A rational local energy for a cosh-type well on the line

(a) A particle on the line has H = −d²/dx² + V with V = (1/4) cosh²x − 4 sech⁴x (ħ²/2m = 1). E₀ is its lowest energy. Bound E₀ by Barta's inequality, with a polynomial factor in the positive function, and by a trial state.
(b) As in (a), with V = (1/4) cosh²x − 8 sech⁴x.
(c) As in (a), with V = (1/4) cosh²x − 36 sech⁴x.

Bounds are rounded outwards (lower ones down, upper ones up). Gaps and percentages come from the rounded numbers as printed.

(a) The ground state has no node, so work among even states. Put y = sech²x ∈ (0, 1], so that y′ = −2y tanh x, tanh²x = 1 − y and V = 1/(4y) − 4y².

If ψ > 0 and U = Hψ/ψ, the energy of any gψ is ∫ψ²(g′² + Ug²), so E₀ ≥ inf U.

Take ψ = φ = sech²x. Then
  ψ′/φ = −2 tanh x
  ψ″/φ = 4 − 6y
  U = 1/(4y) − 4 + 6y − 4y²
  y(U + 7/4) = 1/4 − 9y/4 + 6y² − 4y³ = 4(1 − y)(y − 1/4)² ≥ 0
so E₀ ≥ −7/4 = −1.75.

Take ψ = (1 + 9y/25)φ with φ = (sech x)^(8/5). Then
  ψ′/φ = (−8/5 − 162y/125) tanh x
  ψ″/φ = 64/25 + 316y/625 − 3726y²/625
  U = (1/(4y) − 247/100 − 316y/625 + 1226y²/625 − 36y³/25)/(1 + 9y/25)
  y(25 + 9y)(U + 13/8) = 25/4 − 169y/8 + 397y²/200 + 1226y³/25 − 36y⁴ = (y − 1/2)²[(1 − y)(574/25 + 36y) + 13/200] + (y − 17/25)² + 627/20000 ≥ 0
so E₀ ≥ −13/8 = −1.625.

Upper bound. The mean energy of any trial state is at least E₀. The state ψ = (sech x)^a has ⟨yⁿ⁺¹⟩/⟨yⁿ⟩ = 2(a + n)/(2a + 2n + 1), and kinetic energy a²/(2a + 1). So ⟨H⟩ = a²/(2a + 1) + (2a − 1)/(8(a − 1)) − 16a(a + 1)/((2a + 1)(2a + 3)), which has a minimum near a = 2.10, and a = 13/6 gives E₀ ≤ 169/192 + 5/14 − 247/88 < −1.569.

So −1.625 ≤ E₀ ≤ −1.569, a gap of 2.6% of the zero-point energy (2.18). Numerically (uncertified) E₀ ≈ −1.5743. On the same scale the lower bounds −1.750 and −1.625 miss it by 8.1% and 2.3%, and the upper by 0.24%.

(b) Put y = sech²x ∈ (0, 1], so that y′ = −2y tanh x, tanh²x = 1 − y and V = 1/(4y) − 8y².

Take ψ = φ = (sech x)^(11/4). Then
  ψ′/φ = −(11/4) tanh x
  ψ″/φ = 121/16 − 165y/16
  U = 1/(4y) − 121/16 + 165y/16 − 8y²
  y(U + 5) = 1/4 − 41y/16 + 165y²/16 − 8y³ = (1 − y)[8(y − 37/256)² + 679/8192] ≥ 0
so E₀ ≥ −5.

Take ψ = (1 + 7y/5)φ with φ = sech²x. Then
  ψ′/φ = (−2 − 28y/5) tanh x
  ψ″/φ = 4 + 82y/5 − 28y²
  U = (1/(4y) − 73/20 − 82y/5 + 20y² − 56y³/5)/(1 + 7y/5)
  y(5 + 7y)(U + 55/12) = 5/4 + 14y/3 − 599y²/12 + 100y³ − 56y⁴ = (1 − y)[56y(y − 9/20)² + (32/5)(y − 5/12)² + (5/36 − 9y/100)] ≥ 0
so E₀ ≥ −55/12 > −4.584.

Upper bound. The state ψ = (sech x)^a has ⟨yⁿ⁺¹⟩/⟨yⁿ⟩ = 2(a + n)/(2a + 2n + 1), and kinetic energy a²/(2a + 1). So ⟨H⟩ = a²/(2a + 1) + (2a − 1)/(8(a − 1)) − 32a(a + 1)/((2a + 1)(2a + 3)), which has a minimum near a = 3.00, and a = 3 gives E₀ ≤ 9/7 + 5/16 − 128/21 = −1511/336 < −4.497.

So −4.584 ≤ E₀ ≤ −4.497, a gap of 2.7% of the zero-point energy (3.25). Numerically (uncertified) E₀ ≈ −4.4997. On the same scale the lower bounds −5.000 and −4.584 miss it by 15% and 2.6%, and the upper by 0.083%.

(c) Put y = sech²x ∈ (0, 1], so that y′ = −2y tanh x, tanh²x = 1 − y and V = 1/(4y) − 36y².

Take ψ = φ = sech⁶x. Then
  ψ′/φ = −6 tanh x
  ψ″/φ = 36 − 42y
  U = 1/(4y) − 36 + 42y − 36y²
  y(U + 119/4) = 1/4 − 25y/4 + 42y² − 36y³ = 36(1 − y)(y − 1/12)² ≥ 0
so E₀ ≥ −119/4 = −29.75.

Take ψ = (1 + 3y/2)φ with φ = (sech x)^(11/2). Then
  ψ′/φ = (−11/2 − 45y/4) tanh x
  ψ″/φ = 121/4 + 389y/8 − 765y²/8
  U = (1/(4y) − 239/8 − 389y/8 + 477y²/8 − 54y³)/(1 + 3y/2)
  y(2 + 3y)(U + 581/20) = 1/2 − 33y/20 − 101y²/10 + 477y³/4 − 108y⁴ = (1 − y)[(y − 1/8)²(63/4 + 108y) + 65/256 + 11y/10] ≥ 0
so E₀ ≥ −581/20 = −29.05.

Upper bound. The state ψ = (sech x)^a has ⟨yⁿ⁺¹⟩/⟨yⁿ⟩ = 2(a + n)/(2a + 2n + 1), and kinetic energy a²/(2a + 1). So ⟨H⟩ = a²/(2a + 1) + (2a − 1)/(8(a − 1)) − 144a(a + 1)/((2a + 1)(2a + 3)), which has a minimum near a = 7.32, and a = 7 gives E₀ ≤ 49/15 + 13/48 − 2688/85 = −38197/1360 < −28.086.

So −29.050 ≤ E₀ ≤ −28.086, a gap of 13% of the zero-point energy (7.65). Numerically (uncertified) E₀ ≈ −28.0962. On the same scale the lower bounds −29.750 and −29.050 miss it by 22% and 12%, and the upper by 0.13%.